A rational local energy for a linear rotor in an axial field

(a) A linear rotor has H = L² + V with V = −2 cos θ + 6 cos²θ − cos³θ, in units of its rotational constant. E₀ is its lowest energy with L_z = 2. Bound E₀ by Barta's inequality, with a polynomial factor in the positive function, and by a trial state.
(b) As in (a), with V = −2 cos θ + 6 cos²θ − 4 cos³θ.
(c) As in (a), with V = −2 cos θ + 6 cos²θ − 16 cos³θ.

Bounds are rounded outwards (lower ones down, upper ones up). Gaps and percentages come from the rounded numbers as printed.

(a) Writing ψ = f(θ) sin²θ e^(2iϕ) turns H into −∇² + V on f, where ∇²f = f″ + 5f′ cot θ, with weight sin⁵θ, and V gains the constant 6. With c = cos θ ∈ [−1, 1] and the constant 6 included, V = −c³ + 6c² − 2c + 6.

If f > 0 and U = Hf/f, the energy of any gf is ∫f²(g′² + Ug²) with the same weight, so E₀ ≥ inf U.

Take f = 1 + c/3. Then
  f′ = −(1/3) sin θ
  ∇²f = −2c
  U = (−c⁴/3 + c³ + 16c²/3 + 2c + 6)/(1 + c/3)
  (c + 3)(U − 6) = −c⁴ + 3c³ + 16c² = c²(c + 1)(4 − c) + 12c² ≥ 0
so E₀ ≥ 6.

Take f = 1 + 3c/16 − c²/4. Then
  f′ = (c/2 − 3/16) sin θ
  ∇²f = 7c²/2 − 9c/8 − 1/2
  U = (c⁵/4 − 27c⁴/16 + 5c³/8 + 5c²/8 + c/4 + 13/2)/(1 + 3c/16 − c²/4)
  (−4c² + 3c + 16)(U − 32/5) = 4c⁵ − 27c⁴ + 10c³ + 178c²/5 − 76c/5 + 8/5 = (c − 1/5)²[(c + 1)[(1 − c)(127/5 − 4c) + 92/25] + 426/125] + 4(c − 137/500)² + 11/62500 ≥ 0
so E₀ ≥ 32/5 = 6.4.

Upper bound, from the last function. Averaging over the normalized measure, ⟨cⁿ⁺²⟩/⟨cⁿ⟩ = (n + 1)/(n + 7) and odd moments vanish, so ⟨c²⟩ = 1/7, ⟨c⁴⟩ = 1/21 and ⟨c⁶⟩ = 5/231. Then
  norm = ⟨c⁴/16 − 3c³/32 − 119c²/256 + 3c/8 + 1⟩ = 1/336 − 17/256 + 1 = 5035/5376
  kinetic = ⟨−c⁴/4 + 3c³/16 + 55c²/256 − 3c/16 + 9/256⟩ = −1/84 + 55/1792 + 9/256 = 145/2688
  potential = ⟨−c⁷/16 + 15c⁶/32 − 57c⁵/256 − 333c⁴/128 + 207c³/128 + 315c²/128 + c/4 + 6⟩ = 25/2464 − 111/896 + 45/128 + 6 = 7685/1232
and E₀ ≤ (145/2688 + 7685/1232)/(5035/5376) = 74414/11077 < 6.718.

So 6.400 ≤ E₀ ≤ 6.718, a gap of 4.6% of the height above the bottom of the well (6.87). Numerically (uncertified) E₀ ≈ 6.7027. On the same scale the lower bounds 6.000 and 6.400 miss it by 10% and 4.4%, and the upper by 0.22%.

(b) With c = cos θ ∈ [−1, 1] and the constant 6 included, V = −4c³ + 6c² − 2c + 6.

Take f = 1 + c/2. Then
  f′ = −(1/2) sin θ
  ∇²f = −3c
  U = (−2c⁴ − c³ + 5c² + 4c + 6)/(1 + c/2)
  (c + 2)(U − 47/8) = −4c⁴ − 2c³ + 10c² + 17c/8 + 1/4 = (c + 1/8)²[(1 − c)(4c + 5) + 239/48] + (1/3)(c − 17/32)² ≥ 0
so E₀ ≥ 47/8 > 5.87.

Take f = 1 + 3c/8 − 5c²/32. Then
  f′ = (5c/16 − 3/8) sin θ
  ∇²f = 35c²/16 − 9c/4 − 5/16
  U = (5c⁵/8 − 39c⁴/16 − 23c³/16 + 17c²/8 + 5c/2 + 101/16)/(1 + 3c/8 − 5c²/32)
  (4 − c)(5c + 8)(U − 63/10) = 20c⁵ − 78c⁴ − 46c³ + 199c²/2 + 22c/5 + 2/5 = (1 − c)[(c + 1/30)²[(c + 1)(238/3 − 20c) + 761/765] + (3020/153)(c − 7/300)²] + 3/10 ≥ 0
so E₀ ≥ 63/10 = 6.3.

Upper bound, from the last function. Averaging over the normalized measure, ⟨cⁿ⁺²⟩/⟨cⁿ⟩ = (n + 1)/(n + 7) and odd moments vanish, so ⟨c²⟩ = 1/7, ⟨c⁴⟩ = 1/21 and ⟨c⁶⟩ = 5/231. Then
  norm = ⟨25c⁴/1024 − 15c³/128 − 11c²/64 + 3c/4 + 1⟩ = 25/21504 − 11/448 + 1 = 21001/21504
  kinetic = ⟨−25c⁴/256 + 15c³/64 − 11c²/256 − 15c/64 + 9/64⟩ = −25/5376 − 11/1792 + 9/64 = 349/2688
  potential = ⟨−25c⁷/256 + 315c⁶/512 − 33c⁵/512 − 1869c⁴/512 + 9c³/64 + 111c²/32 + 5c/2 + 6⟩ = 75/5632 − 89/512 + 111/224 + 6 = 31219/4928
and E₀ ≤ (349/2688 + 31219/4928)/(21001/21504) < 6.62.

So 6.30 ≤ E₀ ≤ 6.62, a gap of 4.7% of the height above the bottom of the well (6.80). Numerically (uncertified) E₀ ≈ 6.612. On the same scale the lower bounds 5.87 and 6.30 miss it by 11% and 4.6%, and the upper by 0.12%.

(c) With c = cos θ ∈ [−1, 1] and the constant 6 included, V = −16c³ + 6c² − 2c + 6.

Take f = 1 + c/2. Then
  f′ = −(1/2) sin θ
  ∇²f = −3c
  U = (−8c⁴ − 13c³ + 5c² + 4c + 6)/(1 + c/2)
  (c + 2)(U + 4) = −16c⁴ − 26c³ + 10c² + 12c + 20 = (1 − c)[(64/5)(c + 5/4)² + c²(16c + 146/5)] ≥ 0
so E₀ ≥ −4.

Take f = 1 + c + 2c². It is positive, as 2c² + c + 1 = 2(c + 1/4)² + 7/8. Then
  f′ = (−4c − 1) sin θ
  ∇²f = −28c² − 6c + 4
  U = (−32c⁵ − 4c⁴ − 14c³ + 44c² + 10c + 2)/(1 + c + 2c²)
  (2c² + c + 1)(U − 3/2) = −32c⁵ − 4c⁴ − 14c³ + 41c² + 17c/2 + 1/2 = (1 − c)[(c + 1/8)²[32(c + 7/16)² + 801/32] + (363/32)(c + 3/88)²] ≥ 0
so E₀ ≥ 3/2 = 1.5.

Upper bound, from the last function. Averaging over the normalized measure, ⟨cⁿ⁺²⟩/⟨cⁿ⟩ = (n + 1)/(n + 7) and odd moments vanish, so ⟨c²⟩ = 1/7, ⟨c⁴⟩ = 1/21 and ⟨c⁶⟩ = 5/231. Then
  norm = ⟨4c⁴ + 4c³ + 5c² + 2c + 1⟩ = 4/21 + 5/7 + 1 = 40/21
  kinetic = ⟨−16c⁴ − 8c³ + 15c² + 8c + 1⟩ = −16/21 + 15/7 + 1 = 50/21
  potential = ⟨−64c⁷ − 40c⁶ − 64c⁵ + 14c⁴ + 10c³ + 32c² + 10c + 6⟩ = −200/231 + 2/3 + 32/7 + 6 = 2396/231
and E₀ ≤ (50/21 + 2396/231)/(40/21) = 1473/220 < 6.7.

So 1.5 ≤ E₀ ≤ 6.7, a gap of 29% of the height above the bottom of the well (17.8). Numerically (uncertified) E₀ ≈ 5.83. On the same scale the lower bounds −4.0 and 1.5 miss it by 55% and 24%, and the upper by 4.9%.